Cutting a C₉H₉ cation with one triangle into fragments: lower bounds in the Hubbard model

The neutral parent is C₉H₉, with the SMILES [CH2]C=C1C=C1C=CC=C. Its nine carbons, numbered in that order, have one π orbital each, and the nine bonds are 1–2–…–9 and 3–5. The Hamiltonian is H = −t Σ hᵢⱼ + U Σ nᵢ↑nᵢ↓, where hᵢⱼ = Σσ (c†ᵢσ cⱼσ + h.c.) hops along a bond. Here t = 1 and U = 12, so energies are in units of t.

We bound E₀, the lowest energy of this finite lattice model with eight π electrons, using interacting pieces of at most five atoms.

Bounds are rounded outwards (lower ones down, upper ones up, after a tiny safety margin that can shift even round values). Gaps and percentages come from the printed numbers.

From above, the best determinant found, which breaks spin symmetry with |n↑ − n↓| up to 0.99, gives −2.745 and a Lanczos vector of spin 0 over 15,876 determinants gives E₀ ≤ −4.158, with a hopping energy of −5.79. For a lower bound, put xᵢ = nᵢ − 1 and qᵢ = xᵢ²/2. Since Σxᵢ = −1, the on-site terms equal 12Σqᵢ − 6, and any multiple μ(Σxᵢ + 1) can be subtracted. If H is cut into pieces, E₀ is at least the sum of their lowest eigenvalues, each taken over all electron numbers N and spins S (Anderson's bound).

Start with the bonds. Each term is shared equally among those of the nine pieces that contain it. Here μ = −5.4, which leaves a constant of −0.6. Like pieces share a row.

piece | how many | N, S | energy ≥
−h₁₂ + 12q₁ + 6q₂ + 5.4x₁ + 2.7x₂ | 2 | 1, 1/2 | −0.562
−h₂₃ + 6q₂ + 4q₃ + 2.7x₂ + 1.8x₃ | 4 | 1, 1/2 | −0.752
−h₃₅ + 4(q₃ + q₅) + 1.8(x₃ + x₅) | 1 | 2, 0 | −0.829
−h₆₇ + 6(q₆ + q₇) + 2.7(x₆ + x₇) | 2 | 1, 1/2 | −0.701

So E₀ ≥ −0.6 − 2×0.562 − 4×0.752 − 0.829 − 2×0.701 = −6.963. The pieces' ground states disagree: ⟨q₃⟩ is 0.073 in {3, 5} but 0.262 in {3, 4} (the trial state has 0.157). Moving a little of a term to the piece where it contributes the higher energy raises the sum.

The next table tunes the shares, then adds a free-electron piece that spans the whole graph (its minimum is −Σ|one-electron levels|), and then lets overlapping pieces trade terms Sᵢ·Sⱼ, xᵢxⱼ and longer hops that cancel in the sum. Each entry has its own tuned μ. A piece that lies inside a larger one is dropped.

pieces | how many | atoms in each | equal | tuned | free piece | trades | gap/hopping energy | seconds
bonds | 9 | 2 | −6.609 | −6.558 | −6.441 | −6.441 | 39% | 2.2
stars (an atom and its neighbours) | 6 | 3–4 | −5.015 | −4.502 | −4.502 | −4.474 | 5.5% | 5.4
connected triples | 9 | 3 | −5.420 | −4.715 | −4.715 | −4.709 | 9.5% | 5.1
connected sets of four | 9 | 4 | −5.097 | −4.365 | −4.365 | −4.316 | 2.7% | 10
bonds with all their neighbours | 5 | 4–5 | −4.802 | −4.272 | −4.272 | −4.248 | 1.6% | 12

For the bonds with all their neighbours, the three steps remove 82%, 0% and 4% of the equal shares' gap.

Here is a whole certificate on the bonds with all their neighbours, with the shares from the column “tuned” rounded. Here μ = −4.1, which leaves a constant of −1.9. A piece's slack is its mean in the trial state less its bound.

piece | copies | N, S | energy ≥ | slack
−h₁₂ − 0.92h₂₃ − 0.6h₃₄ − 0.31h₃₅ − 0.08h₄₅ + 12q₁ + 11.77q₂ + 7.42q₃ + 4.23q₄ + 1.27q₅ + 4.1x₁ + 4.07x₂ + 2.77x₃ + 1.5x₄ + 0.29x₅ | 1 | 4, 0 | −0.778 | 0.019
−0.08h₂₃ − 0.14h₃₄ − 0.21h₃₅ − 0.19h₄₅ − 0.15h₅₆ + 0.23q₂ + 1.78q₃ + 1.92q₄ + 2.3q₅ + 0.59q₆ + 0.03x₂ + 0.58x₃ + 0.63x₄ + 0.78x₅ + 0.11x₆ | 1 | 4, 0 | −0.198 | 0.014
−0.26h₃₄ − 0.48h₃₅ − 0.73h₄₅ − 0.85h₅₆ − 0.28h₆₇ + 2.8q₃ + 5.85q₄ + 8.43q₅ + 6.21q₆ + 1.7q₇ + 0.75x₃ + 1.97x₄ + 3.03x₅ + 1.6x₆ + 0.38x₇ | 1 | 5, 1/2 | −0.670 | 0.058
0.01(q₆ + q₇) | 1 | 2, 0 or 2, 1 | −0.001 | 0.002
−0.72h₆₇ − (h₇₈ + h₈₉) + 5.19q₆ + 10.29q₇ + 12(q₈ + q₉) + 2.39x₆ + 3.72x₇ + 4.1(x₈ + x₉) | 1 | 3, 1/2 | −0.735 | 0.030

So E₀ ≥ −1.9 − 0.778 − 0.198 − 0.670 − 0.001 − 0.735 = −4.282. The slacks add up to 0.123, which is this certificate's gap up to rounding, and 47% of that lies in the piece on {3, 4, 5, 6, 7}. The best entry in the table of all the cuts gives −4.248 ≤ E₀ ≤ −4.158.